Ground state of 22 particles with the Riesz repulsion 1/r² on a prolate spheroid

22 identical classical particles lie on the spheroid ρ² + (z/3)² = 1 (ρ is the distance from the z axis). Each of the 231 pairs adds v = 1/r², with r the straight-line distance. Enclose the lowest energy E₀ over all configurations.

Bounds are rounded outwards (lower ones down, upper ones up). Gaps come from the printed bounds.

The tangent in r² at r = 4.34 gives v ≥ 0.10618 − 0.0028187r² (rounded outwards). All points lie in a ball of squared radius 9, so Σ_pairs r² ≤ 4356, and E₀ ≥ 12.2. A regular 22-gon at ρ = 1 has the distances 0.285, 0.563, 0.831, 1.081, 1.31, 1.511, 1.683, 1.819, 1.919, 1.98, 2. Unrounded, they give v = 12.34, 3.150, 1.449, 0.8553, 0.5830, 0.4377, 0.3533, 0.3021, 0.2716, 0.2552, 0.2500, so E₀ ≤ 443.

The best of 600 numerical descents (point group C2), with its particles grouped by place on the meridian, and with distances and energies from the unrounded positions:
particles | ρ | z | azimuths φ (°) | nearest r | Σv within
1 | 0.049 | 2.996 | 155 | 0.926 | 0
3 | 0.62 to 0.7 | 2.13 to 2.35 | 0 106 229 | 0.93 to 1.08 | 2.285
3 | 0.86 to 0.91 | 1.24 to 1.52 | 34 171 303 | 1.11 to 1.23 | 1.338
2 | 0.96 to 0.97 | 0.69 to 0.83 | 107 242 | 1.17 to 1.21 | 0.312
1 | 0.992 | 0.378 | 327 | 1.216 | 0
2 | 1 | −0.05 to 0.05 | 45 180 | 1.249 | 0.294
1 | 0.992 | −0.378 | 258 | 1.216 | 0
2 | 0.96 to 0.97 | −0.83 to −0.69 | 118 344 | 1.17 to 1.21 | 0.312
3 | 0.86 to 0.91 | −1.52 to −1.24 | 54 191 282 | 1.11 to 1.23 | 1.338
3 | 0.62 to 0.7 | −2.35 to −2.13 | 120 225 356 | 0.93 to 1.08 | 2.285
1 | 0.049 | −2.996 | 70 | 0.926 | 0
Pairs between rows add 59.379. The total, verified and rounded up, gives E₀ ≤ 67.55.

Let K(x, x′) = Σ_m K_m(s, s′) cos m(φ − φ′), s being the place on the meridian. If each K_m is a positive semidefinite form in a few functions of s, then Σ_ij K, with i = j included, is a sum of squares. Subtracting it and sharing the one-body terms among the pairs gives E₀ ≥ 231 min [v − 2K(x, x′) + W(x) + W(x′)] with W = −K(x, x)/21. With functions adapted to the trial configuration above, a semidefinite program picks K at sampled positions, and the minimum is then bounded rigorously on small cells that cover all positions. Its dual, the relaxed optimum, is a pair distribution that no configuration need have. The table gives its (uncertified) particle count and mean z in zones cut midway between the rows above, omitting zones with under 0.01 and merging neighbours whose means nearly coincide. Gaps are relative to 22a|v′(a)| = 33.3, with a = 1.15 the median nearest distance.
functions for m = 0, 1, … | relaxed optimum | lower bound | gap | seconds
6 3 1 | 2.78 at 2.98, 0.99 at 2.25, 2.71 at 1.55, 3.77 at 0.73, 0.75 at 0.43, 0.06 at ≈0, 1.45 at −0.5, 2.93 at −0.76, 2.82 at −1.56, 0.89 at −2.25, 2.85 at −2.98 | 53.0 | 44% | 5.7
8 6 3 | 1.89 at 2.99, 1.8 at 2.1, 3.68 at 1.5, 3.58 at 0.42, 0.07 at −0.01, 3.61 at −0.42, 3.69 at −1.5, 1.78 at −2.1, 1.9 at −2.99 | 62.21 | 16% | 6.2
11 9 6 4 1 | 1.17 at 2.99, 3.12 at 2.14, 1.83 at 1.54, 3.06 at 0.84, 1.01 at 0.33, 1.64 at ≈0, 1 at −0.34, 3.02 at −0.84, 1.75 at −1.51, 3.23 at −2.12, 1.17 at −2.99 | 66.75 | 2.4% | 7.3
13 12 11 9 7 4 1 | 1.03 at 3, 3.12 at 2.23, 2.78 at 1.33, 1.89 at 0.87, 0.92 at 0.36, 2.56 at ≈0, 0.88 at −0.36, 1.9 at −0.86, 2.78 at −1.33, 3.11 at −2.23, 1.03 at −3 | 67.19 | 1.1% | 20
13 12 12 12 11 8 6 3 | 1.03 at 3, 3.08 at 2.23, 2.96 at 1.33, 1.89 at 0.82, 0.76 at 0.31, 2.65 at −0.01, 0.64 at −0.31, 1.94 at −0.82, 2.95 at −1.33, 3.07 at −2.23, 1.03 at −3 | 67.21 | 1.0% | 21

Of the best kernel's gap of 0.34 (with shares from unrounded values), 22% is the trial's Σ_ij K, led by m = 1 (7%), m = 2 (7%) and m = 4 (3%). Passing from sampled positions to whole cells loses 38%, and the rest is pairs above the minimum.

The number n of particles with |z| < 3 cos(15π/32) ≈ 0.294 is 2 in the trial and 3.54 in the best kernel's relaxed optimum. Adding up the table's zones by their means would give 2.65, but the cut runs through a zone. Once n is fixed, pairs with two, one or no particles there can have separate minima. For n = 2 a new kernel gives 1 × 0.291204 + 40 × 0.290897 + 190 × 0.290964 ≥ 67.21. One more kernel is made for n = 0 to 1 together and one for n = 3 to 22 together (36 s in all), and each n takes the best bound from any kernel, the earlier ones included:
n | E, at least
0 to 6 | 67.21
7 to 10 | 67.22
11 to 12 | 67.23
13 to 15 | 67.24
16 to 17 | 67.25
18 | 67.26
19 to 20 | 67.27
21 to 22 | 67.28
No value of n is ruled out. In all, 67.21 ≤ E₀ ≤ 67.55, a gap of 1.0% against the tangent's 166%.